Density-matrix bounds for MgH₃⁻ as its Mg–H bonds stretch, (6e, 7o)

The model geometry is planar D3h, with these bond lengths in Å: each Mg–H 1.81. From there Mg–H1, Mg–H2 and Mg–H3 are set to r = 1.5, 1.81, 2.2, 2.6, 3.1, 3.6 and 4.5 Å, the pieces moving rigidly. At each point H is the Coulomb Hamiltonian of 6 electrons in the 7 natural orbitals of a ¹A₁ CASSCF/cc-pVDZ solution, with 5 inner orbitals (3 a₁, 1 b₁, 1 b₂) kept full. This finite model is defined by its integrals in double precision, and its lower bounds say nothing about the continuum.

Orbitals at 1.81 Å (C2v labels; main atomic weights; outer means beyond the valence shells):
1 (a₁): σ(Mg–H); H2/H3 1s 48%, Mg 3s 42%
2 (b₂): σ(Mg–H2, Mg–H3); H2/H3 1s 87%, Mg 3p 12%
3 (a₁): σ(Mg–H1); H1 1s 67%, H2/H3 1s 19%
4 (a₁): σ*(Mg–H); Mg 3s 52%, H2/H3 1s 29%
5 (b₂): on Mg; Mg 3p 74%, H2/H3 1s 12%, non-valence 14%
6 (a₁): σ*(Mg–H1); Mg 3p 73%, H1 1s 9%, non-valence 15%
7 (b₁): outer H1 p

E(r) is H's lowest singlet eigenvalue, in millihartree (mEh) from −201.304 hartree. The correlation energy will mean its depth below the restricted Hartree–Fock solution of H that is reached from Φ, the closed-shell determinant of these orbitals with most weight in that state. How do the lower bounds hold up along this path, and do MP2 or coupled cluster fall below them?

Energy bounds are rounded outwards (lower ones down, upper ones up), and MP2, CCSD and CCSD(T) energies towards E. The bounds' gaps, and the percentages that follow, come from the printed numbers.

⟨H⟩ is linear in the one- and two-electron density matrices (the moments), so its minimum under conditions that every state obeys is a lower bound, here certified in interval arithmetic. The minimizing moments are called the optimum. With annihilators a, occupations n = a†a and their total N, ⟨B†B⟩ ≥ 0 for any linear combination B of monomials aa (D), a†a† (Q) or a†a (G). For aaa (T1) or a†aa (T2), the three-electron terms cancel in ⟨B†B + BB†⟩ ≥ 0. The moments are spin-invariant, and obey the sum rules ⟨X(N − 6)⟩ = ⟨XS_z⟩ = 0 for X = 1 or a†a.

Full CI gives the trial state Ψ (¹A₁), which is numerically exact, so the gaps below are the lower bounds' own slack.
r | natural occupations | weight of Φ | correlation energy | E ≤
1.5 Å | 1.98 1.97 1.97 0.03 0.02 0.02 0.01 | 0.96 | 47.4 | 10.792
1.81 Å | 1.98 1.97 1.97 0.04 0.02 0.02 0.00 | 0.96 | 47.5 | −47.505
2.2 Å | 1.97 1.95 1.95 0.07 0.03 0.03 0.00 | 0.93 | 57.6 | −19.055
2.6 Å | 1.94 1.91 1.91 0.13 0.05 0.05 0.00 | 0.89 | 76.0 | 41.077
3.1 Å | 1.91 1.82 1.81 0.27 0.10 0.09 0.00 | 0.78 | 108 | 112.073
3.6 Å | 1.90 1.68 1.64 0.51 0.14 0.13 0.00 | 0.64 | 149 | 160.571
4.5 Å | 1.92 1.90 1.02 0.98 0.09 0.08 0.00 | 0.47 | 255 | 192.926

Lower bounds, with each gap as a share of the correlation energy:
r | DQ | DQG | DQG+T1 | DQG+T1+T2
1.5 Å | −8.90 (42%) | 10.291 (1.1%) | 10.712 (0.17%) | 10.789 (0.0063%)
1.81 Å | −66.41 (40%) | −48.216 (1.5%) | −47.630 (0.26%) | −47.509 (0.0084%)
2.2 Å | −36.92 (31%) | −20.000 (1.6%) | −19.241 (0.32%) | −19.063 (0.014%)
2.6 Å | 21.64 (26%) | 39.301 (2.3%) | 40.724 (0.46%) | 41.052 (0.033%)
3.1 Å | 40.0 (67%) | 107.40 (4.3%) | 111.253 (0.76%) | 111.967 (0.098%)
3.6 Å | 44.0 (78%) | 151.27 (6.2%) | 158.749 (1.2%) | 160.327 (0.16%)
4.5 Å | 63.3 (51%) | 190.56 (0.93%) | 192.664 (0.10%) | 192.892 (0.013%)
mean seconds | 0.1 | 0.2 | 0.4 | 1.8

Next is the DQG optimum, uncertified. An eigenvalue is the least value of a condition's mean square over B with coefficients of norm 1 (– if above −10⁻⁵).
r | DQG gap | largest difference from Ψ's occupations | T1 eigenvalue | T2 eigenvalue | gap closed by T1
1.5 Å | 0.501 | 0.0007 | −0.0013 | −0.0029 | 84%
1.81 Å | 0.711 | 0.0017 | −0.0032 | −0.0070 | 82%
2.2 Å | 0.945 | 0.0021 | −0.0046 | −0.012 | 80%
2.6 Å | 1.776 | 0.0078 | −0.0081 | −0.022 | 80%
3.1 Å | 4.673 | 0.028 | −0.022 | −0.036 | 82%
3.6 Å | 9.301 | 0.039 | −0.036 | −0.049 | 80%
4.5 Å | 2.366 | 0.026 | −0.019 | −0.029 | 89%

At 1.81 Å, Ψ has the leading weights |2220000⟩ 0.959, |1121100⟩ 0.0072, |2022000⟩ 0.0038 (digits are occupations of that point's natural orbitals, in order). The DQG optimum violates T1, for example on orbitals 1 [σ(Mg–H)], 2 [σ(Mg–H2, Mg–H3)], 3 [σ(Mg–H1)], 4 [σ*(Mg–H)] and 6 [σ*(Mg–H1)]. Take B₁ = a₄↑a₂↑a₁↑, B₂ = a₄↑a₃↑a₂↑ and B₃ = a₆↑a₂↑a₁↑ (braces are anticommutators).
rounded mean of | Ψ | DQG
{B₁†, B₁} = n₁↑n₂↑n₄↑ + (1−n₁↑)(1−n₂↑)(1−n₄↑) = 1 − n₁↑ − n₂↑ − n₄↑ + n₁↑n₂↑ + n₁↑n₄↑ + n₂↑n₄↑ | 0.0061 | 0.0073
{B₂†, B₂} = n₂↑n₃↑n₄↑ + (1−n₂↑)(1−n₃↑)(1−n₄↑) | 0.0046 | 0.0057
{B₃†, B₃} = n₁↑n₂↑n₆↑ + (1−n₁↑)(1−n₂↑)(1−n₆↑) | 0.0065 | 0.0030
{B₁†, B₂} = −[n₂↑n₄↑ − (1−n₂↑)(1−n₄↑)]a†₁↑a₃↑ = (1 − n₂↑ − n₄↑)a†₁↑a₃↑ | 0.0008 | 0.0006
{B₁†, B₃} = [n₁↑n₂↑ − (1−n₁↑)(1−n₂↑)]a†₄↑a₆↑ = −(1 − n₁↑ − n₂↑)a†₄↑a₆↑ | −0.0046 | −0.0050
{B₂†, B₃} = −[n₂↑ + (1−n₂↑)]a†₃↑a†₄↑a₆↑a₁↑ = −a†₃↑a†₄↑a₆↑a₁↑ | 0.0031 | 0.0029
For B = B₁ − B₂ + 2B₃, the last column gives ⟨B†B + BB†⟩ = 0.0073 + 0.0057 + 4×0.0030 − 2×0.0006 − 4×0.0050 − 4×0.0029 = −0.0078, against 0.0043 in Ψ. Alone, this 3×3 block gives E ≥ −48.191, closing 3.5% of the gap.

That optimum also violates T2, for example on orbitals 4 [σ*(Mg–H)], 5 [on Mg] and 6 [σ*(Mg–H1)]. Take B₁ = a†₄↓a₆↑a₅↑ and B₂ = a†₆↓a₅↑a₄↑.
rounded mean of | Ψ | DQG
{B₁†, B₁} = (1−n₄↓)n₅↑n₆↑ + n₄↓(1−n₅↑)(1−n₆↑) = n₄↓ − n₄↓n₅↑ − n₄↓n₆↑ + n₅↑n₆↑ | 0.0085 | 0.0116
{B₂†, B₂} = n₄↑n₅↑(1−n₆↓) + (1−n₄↑)(1−n₅↑)n₆↓ | 0.0047 | 0.0008
{B₁†, B₂} = [n₅↑ + (1−n₅↑)]a†₆↑a†₆↓a₄↓a₄↑ = a†₆↑a†₆↓a₄↓a₄↑ | 0.0047 | 0.0056
In the last column the cross term's size exceeds the Cauchy–Schwarz limit √(0.0116×0.0008) = 0.0030. For B = B₁ − 2B₂, ⟨B†B + BB†⟩ = 0.0116 + 4×0.0008 − 4×0.0056 = −0.0076, against 0.0085 in Ψ. Alone, this 2×2 block gives E ≥ −48.207, closing 1.3% of the gap.

At 3.6 Å, where the DQG gap is largest in mEh, Ψ has the leading weights |2220000⟩ 0.638, |2202000⟩ 0.087, |2022000⟩ 0.067. The DQG optimum violates T1, for example on orbitals 1 [σ(Mg–H)], 2 [σ(Mg–H1)], 3 [σ(Mg–H2, Mg–H3)], 5 [σ*(Mg–H2, Mg–H3)] and 6 [σ*(Mg–H1)]. Take B₁ = a₅↑a₃↑a₁↓ and B₂ = a₆↑a₂↑a₁↓.
rounded mean of | Ψ | DQG
{B₁†, B₁} = n₁↓n₃↑n₅↑ + (1−n₁↓)(1−n₃↑)(1−n₅↑) = 1 − n₁↓ − n₃↑ − n₅↑ + n₁↓n₃↑ + n₁↓n₅↑ + n₃↑n₅↑ | 0.026 | 0.000
{B₂†, B₂} = n₁↓n₂↑n₆↑ + (1−n₁↓)(1−n₂↑)(1−n₆↑) | 0.025 | 0.000
{B₁†, B₂} = [n₁↓ + (1−n₁↓)]a†₃↑a†₅↑a₆↑a₂↑ = a†₃↑a†₅↑a₆↑a₂↑ | −0.014 | −0.014
In the last column B₁ has a mean square of about zero, which by Cauchy–Schwarz leaves no room for such a cross term. For B = B₁ + B₂, ⟨B†B + BB†⟩ = 0.000 + 0.000 − 2×0.014 = −0.028, against 0.023 in Ψ. Alone, this 2×2 block gives E ≥ 151.58, closing 3.3% of the gap.

That optimum also violates T2, for example on orbitals 4 [σ*(Mg–H)], 5 [σ*(Mg–H2, Mg–H3)] and 6 [σ*(Mg–H1)]. Take B₁ = a†₆↓a₅↑a₄↑ and B₂ = a†₅↓a₆↑a₄↑.
rounded mean of | Ψ | DQG
{B₁†, B₁} = n₄↑n₅↑(1−n₆↓) + (1−n₄↑)(1−n₅↑)n₆↓ = n₆↓ + n₄↑n₅↑ − n₄↑n₆↓ − n₅↑n₆↓ | 0.024 | −0.002
{B₂†, B₂} = n₄↑(1−n₅↓)n₆↑ + (1−n₄↑)n₅↓(1−n₆↑) | 0.023 | −0.004
{B₁†, B₂} = −[n₄↑ + (1−n₄↑)]a†₅↑a†₅↓a₆↓a₆↑ = −a†₅↑a†₅↓a₆↓a₆↑ | −0.006 | −0.016
The last column's −0.004 for B₂ is already impossible, and the cross term makes it worse. For B = B₁ + B₂, ⟨B†B + BB†⟩ = −0.002 − 0.004 − 2×0.016 = −0.038, against 0.035 in Ψ. Alone, this 2×2 block gives E ≥ 151.57, closing 3.2% of the gap.

At 4.5 Å, Ψ has the leading weights |2220000⟩ 0.466, |2202000⟩ 0.448, |2020200⟩ 0.018. The DQG optimum violates T1, for example on orbitals 1 [Mg 3s], 5 [σ*(Mg–H1)] and 6 [Mg 3p]. For B = a₆↑a₅↓a₁↑, {B†, B} = n₁↑n₅↓n₆↑ + (1−n₁↑)(1−n₅↓)(1−n₆↑) = 1 − n₁↑ − n₅↓ − n₆↑ + n₁↑n₅↓ + n₁↑n₆↑ + n₅↓n₆↑ has the mean 0.001 in Ψ, but −0.005 in that optimum. Alone, this inequality, the better of two tried, gives E ≥ 190.65, closing 3.8% of the gap.

MP2, CCSD (iterated from the CISD amplitudes) and CCSD(T) are floating-point values for the same H, on the restricted Hartree–Fock solution that Φ relaxes to. A value below a lower bound is marked with the first rung that shows it. A ? means that the printed bounds do not decide. Unmarked values lie above E.
r | HOMO–LUMO gap (hartree) | MP2 | CCSD | CCSD(T)
1.5 Å | 0.86 | 27.1 | 10.835 | 10.806
1.81 Å | 0.75 | −30.8 | −47.410 | −47.471
2.2 Å | 0.57 | 3.7 | −18.860 | −18.983
2.6 Å | 0.43 | 74.1 | 41.55 | 41.229
3.1 Å | 0.31 | 162.1 | 113.62 | 112.41
3.6 Å | 0.22 | 228.4 | 164.6 | 160.512 ?
4.5 Å | 0.10 | 234.2 | 191.47 < DQG+T1 | 172.8 < DQG
CCSD is below this H's exact energy at 4.5 Å, by at least 192.892 − 191.47 = 1.422 mEh (0.56% of the correlation energy). CCSD(T) is below this H's exact energy at 4.5 Å, by at least 192.892 − 172.8 = 20.092 mEh (7.9% of the correlation energy).

One point's lower bound and another's upper bound enclose E(4.5 Å) − E(1.81 Å), which the trial energies put at 240.431.
conditions | at least | at most | width over that
DQG | 190.56 − (−47.505) = 238.065 | 192.926 − (−48.216) = 241.142 | 1.3%
DQG+T1 | 192.664 − (−47.505) = 240.169 | 192.926 − (−47.630) = 240.556 | 0.16%
DQG+T1+T2 | 192.892 − (−47.505) = 240.397 | 192.926 − (−47.509) = 240.435 | 0.016%
DQ proves that 1.81 Å is the lowest of these points in this orbital space.